Cutting a C₁₁H₁₁ anion with one square into fragments: lower bounds in the Hubbard model

The neutral parent is C₁₁H₁₁, with the SMILES [CH2]C(=C)C(=C)C=C1C=CC1=C. Its 11 carbons, numbered in that order, have one π orbital each, and the 11 bonds are 1–2–3, 4–5, 6–7–8–9–10–11, 2–4, 4–6 and 7–10. The Hamiltonian is H = −t Σ hᵢⱼ + U Σ nᵢ↑nᵢ↓, where hᵢⱼ = Σσ (c†ᵢσ cⱼσ + h.c.) hops along a bond. Here t = 1 and U = 4, so energies are in units of t.

We bound E₀, the lowest energy of this finite lattice model with 12 π electrons, using interacting pieces of at most six atoms.

Bounds are rounded outwards (lower ones down, upper ones up). Gaps and percentages come from the printed numbers.

From above, the best determinant found, which breaks spin symmetry with |n↑ − n↓| up to 0.88, gives −1.796 and a Lanczos vector of spin 0 over 213,444 determinants gives E₀ ≤ −2.966, with a hopping energy of −10.1. For a lower bound, put xᵢ = nᵢ − 1 and qᵢ = xᵢ²/2. Since Σxᵢ = 1, the on-site terms equal 4Σqᵢ + 2, and any multiple μ(Σxᵢ − 1) can be subtracted. If H is cut into pieces, E₀ is at least the sum of their lowest eigenvalues, each taken over all electron numbers N and spins S (Anderson's bound).

Start with the bonds. Each term is shared equally among those of the 11 pieces that contain it. Here μ = 2.4, which leaves a constant of 4.4. Like pieces share a row.

piece | how many | N, S | energy ≥
−h₁₂ + 4q₁ + (4/3)q₂ − 2.4x₁ − 0.8x₂ | 4 | 3, 1/2 | −1.276
−h₂₄ + (4/3)(q₂ + q₄) − 0.8(x₂ + x₄) | 2 | 2, 0 | −1.442
−h₄₆ + (4/3)q₄ + 2q₆ − 0.8x₄ − 1.2x₆ | 4 | 2, 0 | −1.350
−h₈₉ + 2(q₈ + q₉) − 1.2(x₈ + x₉) | 1 | 2, 0 | −1.237

So E₀ ≥ 4.4 − 4×1.276 − 2×1.442 − 4×1.350 − 1.237 = −10.225. The pieces' ground states disagree: ⟨q₄⟩ is 0.158 in {4, 6} but 0.217 in {4, 5} (the symmetry-averaged trial state has 0.163). Moving a little of a term to the piece where it contributes the higher energy raises the sum.

The next table tunes the shares, then adds a free-electron piece that spans the whole graph (its minimum is −Σ|one-electron levels|), and then lets overlapping pieces trade terms Sᵢ·Sⱼ, xᵢxⱼ and longer hops that cancel in the sum. Each entry has its own tuned μ. A piece that lies inside a larger one is dropped. A linking piece is a bond that those rings miss, with its neighbours if that makes at most six.

pieces | how many | atoms in each | equal | tuned | free piece | trades | gap/hopping energy | seconds
bonds | 11 | 2 | −10.080 | −9.978 | −6.459 | −6.459 | 35% | 1.8
stars (an atom and its neighbours) | 7 | 3–4 | −4.927 | −4.202 | −4.179 | −4.065 | 11% | 2.2
connected triples | 15 | 3 | −6.196 | −5.663 | −5.179 | −5.008 | 20% | 3.2
squares with linking pieces | 5 | 4–6 | −4.452 | −3.611 | −3.611 | −3.500 | 5.3% | 7.9
connected sets of four | 18 | 4 | −5.652 | −3.830 | −3.830 | −3.707 | 7.3% | 9.7
bonds with all their neighbours | 4 | 5–6 | −4.128 | −3.197 | −3.197 | −3.160 | 1.9% | 12

For the bonds with all their neighbours, the three steps remove 80%, 0% and 3% of the equal shares' gap.

Here is a whole certificate on the bonds with all their neighbours, with the shares from the column “tuned” rounded. Here μ = 1.2, which leaves a constant of 3.2. One piece is left with no terms. A piece's slack is its mean in the trial state less its bound.

piece | copies | N, S | energy ≥ | slack
−(h₁₂ + h₂₃) − 0.8h₂₄ − 0.6h₄₅ − 0.5h₄₆ + 4(q₁ + q₃) + 3.8q₂ + 2.5(q₄ + q₅) + 0.9q₆ − 1.2(x₁ + x₂ + x₃) − 0.7x₄ − 0.8x₅ − 0.2x₆ | 1 | 7, 1/2 | −2.262 | 0.068
−0.2h₂₄ − 0.4h₄₅ − 0.5h₄₆ − 0.3h₆₇ + 0.2q₂ + 1.5(q₄ + q₅) + 1.6q₆ + 0.4q₇ − 0.5(x₄ + x₆) − 0.4x₅ − 0.2x₇ | 1 | 5, 1/2 | −0.962 | 0.091
−0.7h₆₇ − (h₇₈ + h₇,₁₀ + h₈₉ + h₉,₁₀ + h₁₀,₁₁) + 1.5q₆ + 3.6q₇ + 4(q₈ + q₉ + q₁₀ + q₁₁) − 0.5x₆ − x₇ − 1.2(x₈ + x₉ + x₁₀ + x₁₁) | 1 | 6, 0 | −3.192 | 0.090

So E₀ ≥ 3.2 − 2.262 − 0.962 − 3.192 = −3.216. The slacks add up to 0.249, which is this certificate's gap up to rounding, and 37% of that lies in the piece on {2, 4, 5, 6, 7}. The best entry in the table of all the cuts gives −3.160 ≤ E₀ ≤ −2.966.